A trapped atom with Weyl spin–orbit coupling

A spin-½ particle in three continuum dimensions has H = ½p² + ½r² + 2σ·p + ½σ·L, with Pauli matrices σ and ħ = m = 1. Enclose E, the second level of total angular momentum J = 1/2.

Bounds, including intermediate ones, are rounded outwards (lower ones down, upper ones up). Relative gaps come from the printed numbers.

The oscillator states (n, ℓ) in this sector have ℓ = 0 or 1, and energy 2n + ℓ + 3/2. On them σ·L = 0 and −2. The term in σ·p joins (n, 0) to (n, 1), with the squared element 4(n + 3/2), and (n, 1) to (n + 1, 0), with 4(n + 1). The sector is a chain with energies aᵢ and bonds bᵢ from i to i + 1:
i | n, ℓ | aᵢ | bᵢ²
0 | 0, 0 | 1.5 | 6
1 | 0, 1 | 1.5 | 4
2 | 1, 0 | 3.5 | 10
3 | 1, 1 | 3.5 | 8
4 | 2, 0 | 5.5 | 14
5 | 2, 1 | 5.5 | 12
6 | 3, 0 | 7.5 | 18
7 | 3, 1 | 7.5 | 16
8 | 4, 0 | 9.5 | 22
9 | 4, 1 | 9.5 | 20
10 | 5, 0 | 11.5 | 26
11 | 5, 1 | 11.5 | 24
12 | 6, 0 | 13.5 | 30
13 | 6, 1 | 13.5 | 28

Cutting the chain gives upper bounds. For lower bounds, Cauchy–Schwarz trades each bond b of the tail for shifts −w and −b²/w of its two sites. If the tail then stays above ε, there are at most as many levels below ε as negative pivots dᵢ = aᵢ − ε − bᵢ²/dᵢ₊₁.

Keep 6 sites, with w alternating between 2.5 and 3.2 from b₅ on. Site 6 becomes 7.5 − 3.2 − 12/2.5 ≥ −0.50, and site 7 becomes 7.5 − 2.5 − 18/3.2 ≥ −0.63. Every two sites these rise by 0.40 and 0.75. At ε = −0.70:
  d₅ = 6.2 − 2.5 ≈ 3.70
  d₄ = 6.2 − 14/3.70 ≈ 2.416216
  d₃ = 4.2 − 8/2.416216 ≈ 0.88904
  d₂ = 4.2 − 10/0.88904 ≈ −7.048
  d₁ = 2.2 + 4/7.048 ≈ 2.7675
  d₀ = 2.2 − 6/2.7675 ≈ 0.032
With one negative pivot, E ≥ −0.70. The plain cut at ε = −0.33 has
  d₅ = 5.83
  d₄ = 5.83 − 14/5.83 ≈ 3.4286
  d₃ = 3.83 − 8/3.4286 ≈ 1.4967
  d₂ = 3.83 − 10/1.4967 ≈ −2.851
  d₁ = 1.83 + 4/2.851 ≈ 3.233
  d₀ = 1.83 − 6/3.233 ≈ −0.026
With two negative pivots, E ≤ −0.33.

Keep 12 sites, with w alternating between 2.1 and 2.5 from b₁₁ on. Site 12 becomes 13.5 − 2.5 − 24/2.1 ≥ −0.42858, and site 13 becomes 13.5 − 2.1 − 30/2.5 ≥ −0.60000. Every two sites these rise by 0.095 and 0.40. At ε = −0.65501:
  d₁₁ = 12.15501 − 2.1 ≈ 10.05501
  d₁₀ = 12.15501 − 26/10.05501 ≈ 9.5692343518
  d₉ = 10.15501 − 20/9.5692343518 ≈ 8.0649786281
  d₈ = 10.15501 − 22/8.0649786281 ≈ 7.427166442
  d₇ = 8.15501 − 16/7.427166442 ≈ 6.000756406
  d₆ = 8.15501 − 18/6.000756406 ≈ 5.155388155
  d₅ = 6.15501 − 12/5.155388155 ≈ 3.827348214
  d₄ = 6.15501 − 14/3.827348214 ≈ 2.497124901
  d₃ = 4.15501 − 8/2.497124901 ≈ 0.95132564
  d₂ = 4.15501 − 10/0.95132564 ≈ −6.356638
  d₁ = 2.15501 + 4/6.356638 ≈ 2.7842735
  d₀ = 2.15501 − 6/2.7842735 ≈ 0.000049
With one negative pivot, E ≥ −0.65501. The plain cut at ε = −0.65462 has
  d₁₁ = 12.15462
  d₁₀ = 12.15462 − 26/12.15462 ≈ 10.0155157
  d₉ = 10.15462 − 20/10.0155157 ≈ 8.1577183
  d₈ = 10.15462 − 22/8.1577183 ≈ 7.4577875
  d₇ = 8.15462 − 16/7.4577875 ≈ 6.00921159
  d₆ = 8.15462 − 18/6.00921159 ≈ 5.15921873
  d₅ = 6.15462 − 12/5.15921873 ≈ 3.82868644
  d₄ = 6.15462 − 14/3.82868644 ≈ 2.4980134
  d₃ = 4.15462 − 8/2.4980134 ≈ 0.952075
  d₂ = 4.15462 − 10/0.952075 ≈ −6.34875
  d₁ = 2.15462 + 4/6.34875 ≈ 2.784665
  d₀ = 2.15462 − 6/2.784665 ≈ −0.000038
With two negative pivots, E ≤ −0.65462.

In exact arithmetic, with gaps relative to the oscillator energy 1:
sites | first w | lower | upper | relative gap | seconds
2 | 2 | −1.8 | 4.0 | 5.8 | 0.03
3 | 3.6 | −1.6 | 2.6 | 4.2 | 0.03
4 | 2.8 | −1.1 | 0.7 | 1.8 | 0.04
5 | 4.1 | −0.82 | 0.04 | 0.86 | 0.04
6 | 2.5 | −0.70 | −0.33 | 0.37 | 0.04
8 | 2.2 | −0.657 | −0.597 | 0.060 | 0.04
10 | 2.1 | −0.6551 | −0.6488 | 0.0063 | 0.04
12 | 2.1 | −0.65501 | −0.65462 | 3.9e-4 | 0.04
15 | 2.5 | −0.6549911 | −0.6549885 | 2.6e-6 | 0.04
18 | 2.1 | −0.6549909408 | −0.6549909336 | 7.2e-9 | 0.05

The eigenstate's weights on sites 0 to 11 are about 0.17788, 0.13768, 0.01363, 0.15059, 0.19320, 0.18465, 0.08336, 0.04167, 0.01208, 0.00408, 8.9e-4 and 2.3e-4 (uncertified).

The lowest level at four values of J:
J | without σ·p | lower | upper
1/2 | 1.5 | −1.83193 | −1.83192
3/2 | 2 | −1.51680 | −1.51679
5/2 | 2.5 | −1.13593 | −1.13592
7/2 | 3 | −0.71862 | −0.71861
Of these, J = 1/2 is the lowest.